The order of the low levels of two electrons on charges 5/4 and 3/4 at R = 2 bohr

Two electrons move in the continuum around fixed point charges: X(1) and X(2) are a distance R apart, where R = 2. In atomic units Ĥ = h₁ + h₂ + 1/r₁₂, with h = −∇²/2 − (5/4)/r_X(1) − (3/4)/r_X(2). Energies omit the Coulomb energy among the centres, (15/16)/2 = 0.46875. The point group is C∞v, of whose rotations about the z axis only multiples of 45° are used to sort the states. Levels are numbered 1¹Σ⁺, 2¹Σ⁺, … in each sector. How much of their order can be proved?

Bounds are rounded outwards (lower ones down, upper ones up). Gaps come from the printed numbers.

The states of h below −0.099 are counted by the eigenvalues above 1 of its Birman–Schwinger kernel. Expanding that in 1300 Sturmians, with a bound on the rest, shows that eigenvalue number 31 is at most 0.93, so there are only 30: 10×σ + 6×π + 3×δ + φ. Gaussian orbitals |i⟩ approximate those, and 3×σ + 2×π more allow for correlation. Bounds on their residuals prove h ≥ Σ eᵢ|i⟩⟨i| − 0.099(1 − P), where P projects on all 37. These are the main ones used below, with their radius about the centre of charge, their mean inverse distance from each kind of centre (which shows where they sit) and their e:

orbital | √⟨r²⟩ | ⟨1/r_X(1)⟩ | ⟨1/r_X(2)⟩ | e
1σ | 1.43 | 1.20 | 0.61 | −1.1826
2σ | 2.32 | 0.58 | 0.81 | −0.6352
1π | 3.19 | 0.40 | 0.37 | −0.4333
3σ | 4.30 | 0.36 | 0.27 | −0.3729

Without repulsion a configuration has its bare energy, the sum of its e. A state with an electron outside P is only known to lie above −1.1826 − 0.099 = −1.2816, a ceiling on every bound from these orbitals. Bazley's projection restores part of the repulsion: by Cauchy–Schwarz, 1/r₁₂ is at least the operator that is (Q r₁₂ Q)⁻¹ on a set Q of configurations and 0 elsewhere, so that replacement lowers every level. Here Q holds all 1369 products, and the true Ĥ in the same space gives upper bounds (21 s). Each gap is relative to the level's distance below the one-electron ion at −1.182.

level | leading configuration (uncertified) | its bare energy | lower | upper | gap
1¹Σ⁺ | (1σ)² 86% | −1.1826 − 1.1826 = −2.3652 | −1.747 | −1.718 | 5.4%
1³Σ⁺ | 1σ 2σ 92% | −1.1826 − 0.6352 = −1.8178 | −1.453 | −1.445 | 3.0%
2¹Σ⁺ | 1σ 2σ 55% | −1.1826 − 0.6352 = −1.8178 | −1.355 | −1.339 | 10%
1³Π | 1σ 1π 74% | −1.1826 − 0.4333 = −1.6159 | −1.318 | −1.313 | 3.8%
2³Σ⁺ | 1σ 3σ 76% | −1.1826 − 0.3729 = −1.5555 | −1.314 | −1.311 | 2.3%
1¹Π | 1σ 1π 56% | −1.1826 − 0.4333 = −1.6159 | −1.303 | −1.297 | 5.2%
3¹Σ⁺ | 1σ 3σ 54% | −1.1826 − 0.3729 = −1.5555 | −1.300 | −1.294 | 5.4%

The same calculation puts every other level at −1.282 or above, so exactly 3·1 + 1·2 + 2·3 + 1·6 = 17 states lie lower, counting each level's spin and spatial degeneracy. The proved order is 1¹Σ⁺ < 1³Σ⁺ < 2¹Σ⁺ < {1³Π, 2³Σ⁺} < {1¹Π, 3¹Σ⁺}, with overlapping enclosures in braces. Repulsion puts 2³Σ⁺ below 1¹Π, although 1σ 3σ starts 0.0604 above 1σ 1π.

Separate Temple–Lehmann bounds with correlated Gaussians narrow 1¹Σ⁺ to [−1.72237562, −1.72237254], 1³Σ⁺ to [−1.4472404, −1.4472168], 2¹Σ⁺ to [−1.34269, −1.34214] and 1³Π to [−1.314636, −1.314300]. That sharpens the order to 1¹Σ⁺ < 1³Σ⁺ < 2¹Σ⁺ < 1³Π < 2³Σ⁺ < {1¹Π, 3¹Σ⁺}.

Where one configuration makes up at least half of both a triplet and a singlet of the same symmetry, the best of these enclosures test Hund's rule. The means are those of the pure configuration in each spin:

configuration | levels | ⟨r₁₂⟩ | ⟨1/r₁₂⟩ | singlet − triplet | lower level
1σ 2σ | 1³Σ⁺, 2¹Σ⁺ | 2.89, 2.31 | 0.402, 0.605 | [0.1045268, 0.1051004] | triplet
1σ 1π | 1³Π, 1¹Π | 3.36, 3.06 | 0.353, 0.428 | [0.011300, 0.017636] | triplet
1σ 3σ | 2³Σ⁺, 3¹Σ⁺ | 4.16, 4.07 | 0.282, 0.342 | [0.011, 0.020] | triplet